Choosing moments to bound the energy of a seven-site cluster with 13 bonds in the attractive Hubbard model

The seven sites have one orbital each, and the 13 bonds are 1–2–…–7, 1–5, 1–7, 2–5, 2–7, 3–6, 4–7 and 5–7. The Hamiltonian is H = −t Σ hᵢⱼ + U Σ nᵢ↑nᵢ↓, where hᵢⱼ = Σσ (c†ᵢσ cⱼσ + h.c.) hops along a bond. Here t = 1 and U = −6, so energies are in units of t.

E₀ is the lowest energy of this finite lattice model with seven electrons. Which of 11 families of constraints raise a lower bound on it most cheaply?

Bounds are rounded outwards (lower ones down, upper ones up), and in the table of candidates, shares between 1.5% and 2% are rounded down. Unless stated otherwise, gaps and percentages come from the printed numbers.

The one-electron levels are −3.890, −0.899, −0.172, 0, 1, 1.210 and 2.751, so seven free electrons leave an open shell, with one in the orbital at 0, at a total of −9.92. With the interaction, the best determinant found gives E₀ ≤ −23.0003, and a Lanczos vector of spin 1/2 over 1225 determinants gives E₀ ≤ −23.7911. Their difference, 0.7908, serves as the correlation energy.

A ground state chosen with total Sᶻ = ½ makes the matrix ⟨A†B⟩ positive semidefinite for A, B in any list of operators, and has ⟨A†(Σnᵢ − 7)⟩ = ⟨A†(Sᶻ − ½)⟩ = 0, so the least ⟨H⟩ under these conditions is a lower bound. The first list has 1, cᵢσ, nᵢ, nᵢ↑nᵢ↓, cᵢ↑cᵢ↓, the spins Sᵢ and their adjoints. Averaging over the four permutations of the sites that preserve H leaves 165 unknown moments, and the bound is −27.9217, which up to rounding is the free value plus U for three pairs. No state has the optimal moments found. They make site 2 empty, single and double with probabilities p₀ = 0.418, p₁ = 0.000 and p₂ = 0.582, for which Cauchy–Schwarz limits √(⟨h₁₂⟩² + ⟨h₂₃⟩² + ⟨h₂₅⟩² + ⟨h₂₇⟩²) to √(8p₁)(√p₀ + √p₂) = 0.00, yet they have √(1.371² + 1.248² + 0.156² + 0.156²) = 1.87.

At site 1 the equations of motion are
  [c₁↑, H] = −c₂↑ − c₅↑ − c₇↑ − 6n₁↓c₁↑,
  [n₁↓c₁↑, H] = −6n₁↓c₁↑ − (n₁↓c₂↑ − S⁻₁c₂↓ + c†₂↓c₁↑c₁↓) − (n₁↓c₅↑ − S⁻₁c₅↓ + c†₅↓c₁↑c₁↓) − (n₁↓c₇↑ − S⁻₁c₇↓ + c†₇↓c₁↑c₁↓).
They suggest some of these 11 candidates, each taken together with adjoints, spin-rotated images and i ↔ j:
- Hubbard operators: nᵢ↓cᵢ↑ on the 7 sites
- hops: Σσ c†ᵢσ cⱼσ on the 13 bonds
- singlet pairs: cᵢ↑cⱼ↓ − cᵢ↓cⱼ↑ on the 13 bonds
- spin-dressed electrons: Sᶻᵢcⱼ↑ + S⁻ᵢcⱼ↓ on the 13 bonds
- charge-dressed electrons: nᵢcⱼ↑ on the 13 bonds
- pair-dressed holes: c†ⱼ↓cᵢ↑cᵢ↓ on the 13 bonds
- exchange operators: Sᵢ·Sⱼ on the 13 bonds
- spin-dressed Hubbard operators: Sᶻᵢ(nⱼ↓ − ½)cⱼ↑ + S⁻ᵢ(nⱼ↑ − ½)cⱼ↓ on the 13 bonds
- distant spin dressings: Sᶻᵢcₖ↑ + S⁻ᵢcₖ↓ on the 8 pairs i, k two bonds apart
- distant pair dressings: c†ₖ↓cᵢ↑cᵢ↓ on the 8 pairs i, k two bonds apart
- two-site density matrices: ρ ⪰ 0 on the 13 bonds

Each round tries every candidate left. The table gives the share of the remaining gap that it closes, and in brackets the moments that it adds. Of those that close at least 2% and a third of the round's largest share, the best per added moment is kept. A row ends when its family is kept. We stop after six rounds. Figures for sets whose bounds aren't printed use unrounded values.

candidate | round 1 | round 2 | round 3 | round 4 | round 5 | round 6
Hubbard operators | 71% (68)
hops | 26% (166) | 0% (140) | 0.4% (140) | 1.9% (132) | 3% (100) | 3% (69)
singlet pairs | 0% (71) | 0% (58) | 0.4% (58) | <0.1% (40) | 0% (40) | 0% (31)
spin-dressed electrons | 39% (366) | 10% (411) | 8% (411) | 9% (603) | 13% (763) | 18% (897)
charge-dressed electrons | 0.1% (327) | 31% (357) | 27% (357) | 30% (529)
pair-dressed holes | 0% (297) | 23% (371) | 19% (371) | 19% (589) | 51% (552)
exchange operators | 0% (103) | 0% (103) | 0% (103) | 0% (103) | 0% (103) | 0% (103)
spin-dressed Hubbard operators | 10% (417) | 4% (411) | 7% (411) | 5% (631) | 3% (978) | 3% (1170)
distant spin dressings | 1.7% (196) | 12% (230) | 10% (230) | 11% (319) | 10% (515) | 9% (607)
distant pair dressings | 0% (161) | 20% (211) | 20% (211)
two-site density matrices | 38% (40) | 11% (0)

round | added | moments | largest block | seconds for the kept set | E₀ ≥ | gap/correlation energy
1 | Hubbard operators | 233 | 14 | 0.09 | −24.9927 | 152%
2 | two-site density matrices | 233 | 14 | 0.2 | −24.8633 | 136%
3 | distant pair dressings | 444 | 19 | 0.3 | −24.6526 | 109%
4 | charge-dressed electrons | 973 | 32 | 0.8 | −24.3967 | 77%
5 | pair-dressed holes | 1525 | 45 | 2.5 | −24.0901 | 38%
6 | spin-dressed electrons | 2422 | 58 | 7.5 | −24.0366 | 31%

The charge-dressed electrons work together with the Hubbard operators: they raise the bound by 0.005 in round 1, but by 0.366 in round 2. Once the Hubbard operators are in, the gain from spin-dressed electrons falls from 1.612 to 0.125. Leaving one family out of the final set multiplies its gap by 6.6 (Hubbard operators), 1.00 (two-site density matrices), 1.36 (distant pair dressings), 2.3 (charge-dressed electrons), 2.2 (pair-dressed holes) and 1.22 (spin-dressed electrons).

Here are some uncertified moments of the optima found, beside the symmetry-averaged trial state's. Some spin correlations are left out.

moment | round 1 | round 2 | round 6 | trial state
⟨n₁⟩ | 0.927 | 0.926 | 0.849 | 0.741
⟨n₂⟩ | 0.969 | 1.004 | 0.935 | 0.849
⟨n₃⟩ | 1.345 | 1.274 | 1.228 | 1.208
⟨n₄⟩ | 1.151 | 1.176 | 1.413 | 1.598
⟨n₅⟩ | 0.729 | 0.723 | 0.581 | 0.503
⟨n₁↑n₁↓⟩ | 0.344 | 0.348 | 0.306 | 0.243
⟨n₂↑n₂↓⟩ | 0.378 | 0.403 | 0.343 | 0.278
⟨n₃↑n₃↓⟩ | 0.553 | 0.520 | 0.493 | 0.465
⟨n₄↑n₄↓⟩ | 0.492 | 0.510 | 0.614 | 0.706
⟨n₅↑n₅↓⟩ | 0.265 | 0.240 | 0.167 | 0.123
⟨h₁₂⟩ | 0.917 | 0.871 | 0.861 | 0.947
⟨h₁₅⟩ | 0.649 | 0.666 | 0.645 | 0.724
⟨h₂₃⟩ | 0.699 | 0.791 | 0.645 | 0.451
⟨h₂₅⟩ | 0.440 | 0.410 | 0.437 | 0.509
⟨h₃₄⟩ | 0.712 | 0.666 | 0.642 | 0.714
⟨S₁·S₂⟩ | – | – | −0.033 | −0.040
⟨S₁·S₅⟩ | – | – | −0.024 | −0.029
⟨S₂·S₃⟩ | – | – | −0.021 | −0.006
⟨S₂·S₅⟩ | – | – | −0.012 | −0.014

The mean occupations per one-electron orbital, each rounded on its own, are:

level | round 1 | round 2 | round 6 | trial state
−3.890 | 1.934 | 1.941 | 1.856 | 1.842
−0.899 | 1.780 | 1.717 | 1.676 | 1.741
−0.172 | 1.326 | 1.345 | 1.213 | 1.035
0.000 | 1.142 | 1.191 | 1.572 | 1.859
1.000 | 0.359 | 0.352 | 0.158 | 0.076
1.210 | 0.349 | 0.332 | 0.316 | 0.218
2.751 | 0.109 | 0.123 | 0.210 | 0.228

With the multipliers checked in interval arithmetic, the families kept give −24.0366 ≤ E₀ ≤ −23.7911. For other values of U, here is the bracket with the first list and Hubbard operators, and the share of it that one more family closes.

U | −8 | −2 | 1 | 2 | 4 | 8 | 16
E₀ ≤ | −29.202 | −13.955 | −8.268 | −6.824 | −4.662 | −2.912 | −1.649
E₀ ≥ | −30.633 | −14.309 | −8.378 | −7.302 | −5.957 | −4.324 | −2.661
hops | 0% | 0% | 0% | 1% | 0% | 0% | 0%
singlet pairs | 0% | 0% | 0% | 3% | 1% | 1% | 1%
spin-dressed electrons | 9% | 22% | 67% | 74% | 66% | 75% | 83%
charge-dressed electrons | 30% | 44% | 46% | 28% | 13% | 13% | 11%
pair-dressed holes | 22% | 36% | 22% | 12% | 6% | 5% | 4%
exchange operators | 0% | 0% | 0% | 0% | 0% | 0% | 0%
spin-dressed Hubbard operators | 4% | 7% | 14% | 16% | 15% | 26% | 60%
distant spin dressings | 11% | 25% | 45% | 34% | 21% | 18% | 12%
distant pair dressings | 19% | 26% | 20% | 9% | 3% | 1% | 0.2%
two-site density matrices | 12% | 17% | 7% | 9% | 10% | 15% | 19%